Two strictly correlated electrons in a row of two model atoms

On a continuous line, the density ρ is a sum of normalized peaks, with weights 1.25 for exp(−2|x|) and 0.75 for exp(−|x − 6|). Pairs at distance d repel with w = exp(−d/4). V is the least mean repulsion of any plan, a joint distribution of the two positions with density ρ.

Bounds on the repulsion are rounded outwards (lower ones down, upper ones up). Gaps come from the printed numbers.

Let N(x) be the mean number to the left of x. For falling, convex w, Seidl's plan is optimal (Colombo, De Pascale and Di Marino): draw t uniformly from (0, 1), and put the electrons where N(x) = t and t + 1. It keeps the count in every interval as steady as whole numbers allow. Here the electrons' territories meet at x = 0.46.

To bound its energy, cut t into K equal slices. Since w is convex, a pair's mean repulsion in a slice is at least w at its mean distance (Jensen), and at most the chord of w there, drawn across all distances that the positions' ranges allow (w at the least, if they are unbounded). For K = 5, with the chords from unrounded positions:
t | ranges of the positions | mean positions | repulsion ≥ | ≤
0 to 0.2 | −∞ to −0.57, 0.46 to 1.23 | −1.07, 0.75 | 0.634 | 0.774
0.2 to 0.4 | −0.57 to −0.22, 1.23 to 5.08 | −0.38, 3.52 | 0.377 | 0.433
0.4 to 0.6 | −0.22 to −0.02, 5.08 to 5.93 | −0.12, 5.57 | 0.241 | 0.244
0.6 to 0.8 | −0.02 to 0.16, 5.93 to 6.63 | 0.07, 6.24 | 0.213 | 0.215
0.8 to 1 | 0.16 to 0.46, 6.63 to ∞ | 0.295, 7.629 | 0.159 | 0.214

Averaging over the slices, with the last upper bound standing for V in gap/V:
K | V ≥ | V ≤ | gap/V | time
1 | 0.287 | 1.000 | 216% | <0.01 s
2 | 0.310 | 0.573 | 80% | <0.01 s
5 | 0.3248 | 0.3760 | 15% | 0.01 s
20 | 0.3297 | 0.3369 | 2.2% | 0.05 s
100 | 0.33027 | 0.33122 | 0.29% | 0.2 s
500 | 0.330337 | 0.330478 | 0.043% | 0.9 s

The dual certificate is the Kantorovich potential u, whose slope at x is the leftward force from the other electron when one is at x. With u(−∞) = 0, uncertified and from unrounded positions:
x | ρ | N(x) | the other | u′ | u
−2 | 0.023 | 0.012 | 0.5 | 0.135 | 0.541
−1 | 0.17 | 0.085 | 0.7 | 0.165 | 0.691
0 | 1.3 | 0.626 | 6.0 | 0.056 | 0.813
1 | 0.17 | 1.168 | −0.7 | −0.165 | 0.745
2 | 0.030 | 1.245 | −0.5 | −0.135 | 0.594
3 | 0.022 | 1.267 | −0.4 | −0.106 | 0.474
4 | 0.051 | 1.301 | −0.4 | −0.084 | 0.380
5 | 0.14 | 1.388 | −0.2 | −0.067 | 0.305
6 | 0.38 | 1.625 | 0.0 | −0.056 | 0.243
7 | 0.14 | 1.862 | 0.2 | −0.046 | 0.192
8 | 0.051 | 1.949 | 0.4 | −0.037 | 0.151
9 | 0.019 | 1.981 | 0.4 | −0.029 | 0.118

Moving the peaks, with their shapes fixed (K = 200):
centres | V ≥ | V ≤
0, 3 | 0.51456 | 0.51514
0, 4.5 | 0.40801 | 0.40849
0, 9 | 0.23835 | 0.23876
0, 12 | 0.19468 | 0.19513